Certifying the spin gap of a C₁₂H₁₂ non-Kekulé diradical with one hexagon in the Hubbard model

The molecule is C₁₂H₁₂, with the SMILES [CH2]C([CH2])=CC=Cc1ccccc1. Its 12 carbons, numbered in that order, have one π orbital each, and the 12 bonds are 1–2–3, 4–5–…–12, 2–4 and 7–12. The Hamiltonian is H = −t Σ hᵢⱼ + U Σ nᵢ↑nᵢ↓, where hᵢⱼ = Σσ (c†ᵢσ cⱼσ + h.c.) hops along a bond. Here t = 1 and U = 2, so energies are in units of t.

For 12 π electrons in this finite lattice model, E(S) is the lowest energy with total spin S. Which spin lies lowest, and by how much?

Bounds are rounded outwards (lower ones down, upper ones up). Gaps and ratios come from the rounded numbers.

The Hückel levels are ±2.1622, ±1.8813, ±1.4142, ±1, ±0.8864 and 0 (twice), so 12 free electrons leave an open shell, with two in the two orbitals at 0. That level is spanned by |1⟩ − |3⟩ and 2|1⟩ − 2|4⟩ + 2|6⟩ − |8⟩ + |10⟩ − |12⟩. Atoms 1, 3, 4, 6, 8, 10 and 12 form one sublattice, against five in the other, so Lieb's theorem gives S = 1, but not the size of the gap. The table has the first four of the seven possible spins.

S | multiplets | free electrons | E(S) ≤ (Lanczos vector)
0 | 226,512 | −14.69 | −9.771
1 | 382,239 | −14.69 | −9.935
2 | 196,625 | −12.92 | −8.676
3 | 44,044 | −10.92 | −7.254

The trial states suggest Δ = E(0) − E(1) ≈ 0.164, but a positive lower bound on Δ needs a lower bound on E(0) above −9.935. We minimize ⟨H⟩ over moments for which ⟨A†B⟩ is a positive semidefinite matrix, and verify the dual solution in interval arithmetic. The sector enters as ⟨A†Z⟩ = 0 for Z = Σnᵢ − 12 and the total Sᶻ − S and S⁺, which annihilate a multiplet's top state. Moments are averaged over particle–hole conjugation and the four permutations of the atoms that preserve H. Rung 0 draws A and B from 1, cᵢσ, nᵢ, nᵢ↑nᵢ↓, cᵢ↑cᵢ↓ and the spins Sᵢ, and each later rung adds a family, all together with adjoints, spin-rotated images and i ↔ j.

rung | added | moments | seconds | E(0) ≥ | E(1) ≥ | Δ ≥ | Δ ≤
0 | – | 190 and 335 | 0.2 | −14.689 | −14.689 | −4.754 | 4.918
1 | nᵢ↓cᵢ↑ on the 12 atoms | 246 and 452 | 0.3 | −10.604 | −10.338 | −0.669 | 0.567
2 | Sᶻᵢcⱼ↑ + S⁻ᵢcⱼ↓ on the 12 bonds | 431 and 850 | 1.1 | −10.193 | −10.114 | −0.258 | 0.343
3 | Sᶻᵢcₖ↑ + S⁻ᵢcₖ↓ on the 14 pairs i, k two bonds apart | 774 and 1576 | 4.2 | −10.083 | −10.056 | −0.148 | 0.285
4 | c†ᵢσ cⱼσ′ and cᵢσ cⱼσ′ on the 12 bonds | 990 and 2063 | 8.2 | −10.072 | −10.050 | −0.137 | 0.279
5 | nᵢcⱼ↑ on the 12 bonds | 1360 and 2846 | 18 | −10.062 | −10.038 | −0.127 | 0.267
6 | c†ⱼ↓cᵢ↑cᵢ↓ on the 12 bonds | 1828 and 3825 | 36 | −10.008 | −10.001 | −0.073 | 0.230

No rung proves Δ > 0: the last leaves 0.237 between the bounds on E(0), which is 1.4 times the expected gap. The differences of each rung's two lower bounds, −0.266, −0.079, −0.027, −0.022, −0.024 and −0.007 from rung 1 on, are only estimates, and rungs 1, 2, 3, 4, 5 and 6 have the sign opposite to the trial states'.

Fixing Sᶻ = 0 alone could never prove this order, since the triplet has such a component too. At rung 4 the bound with no condition on the spin is −10.099, against −10.072 for S = 0.

Some uncertified moments at rung 6, beside the symmetry-averaged trial states', are:

moment | S = 0, optimum | S = 0, trial | S = 1, optimum | S = 1, trial
⟨Sᶻ₁⟩ | 0.000 | 0.000 | 0.332 | 0.336
⟨Sᶻ₂⟩ | 0.000 | 0.000 | −0.078 | −0.085
⟨Sᶻ₄⟩ | 0.000 | 0.000 | 0.196 | 0.213
⟨Sᶻ₅⟩ | 0.000 | 0.000 | −0.059 | −0.072
⟨Sᶻ₆⟩ | 0.000 | 0.000 | 0.176 | 0.192
⟨Sᶻ₇⟩ | 0.000 | 0.000 | −0.023 | −0.029
⟨Sᶻ₈⟩ | 0.000 | 0.000 | 0.053 | 0.051
⟨Sᶻ₉⟩ | 0.000 | 0.000 | −0.014 | −0.020
⟨h₁₂⟩ | 1.129 | 1.247 | 1.134 | 1.143
⟨h₂₄⟩ | 0.918 | 0.593 | 0.919 | 0.905
⟨h₄₅⟩ | 1.275 | 1.450 | 1.211 | 1.210
⟨h₅₆⟩ | 1.183 | 1.016 | 1.256 | 1.269
⟨h₆₇⟩ | 0.979 | 0.964 | 0.907 | 0.876
⟨h₇₈⟩ | 1.082 | 1.087 | 1.111 | 1.128
⟨h₈₉⟩ | 1.296 | 1.304 | 1.283 | 1.293
⟨h₉,₁₀⟩ | 1.210 | 1.224 | 1.229 | 1.238
electrons per orbital at −1.0000 | 1.917 | 1.930 | 1.917 | 1.932
electrons per orbital at −0.8864 | 1.901 | 1.903 | 1.892 | 1.910
electrons per orbital at 0.0000 | 1.000 | 1.000 | 1.000 | 1.000
electrons per orbital at 0.8864 | 0.099 | 0.097 | 0.108 | 0.090

For other values of U the first rungs give these lower bounds on Δ.

U | E(1) ≤ | E(0) ≤ | difference | rung 1 | rung 2 | rung 3 | rung 4
1 | −12.107 | −11.992 | 0.115 | −0.318 | −0.114 | −0.061 | −0.046
4 | −6.805 | −6.648 | 0.157 | −1.186 | −0.509 | −0.279 | −0.272
8 | −3.858 | −3.765 | 0.093 | −1.271 | −0.532 | −0.243 | −0.238
16 | −2.005 | −1.958 | 0.047 | −0.856 | −0.328 | −0.115 | −0.114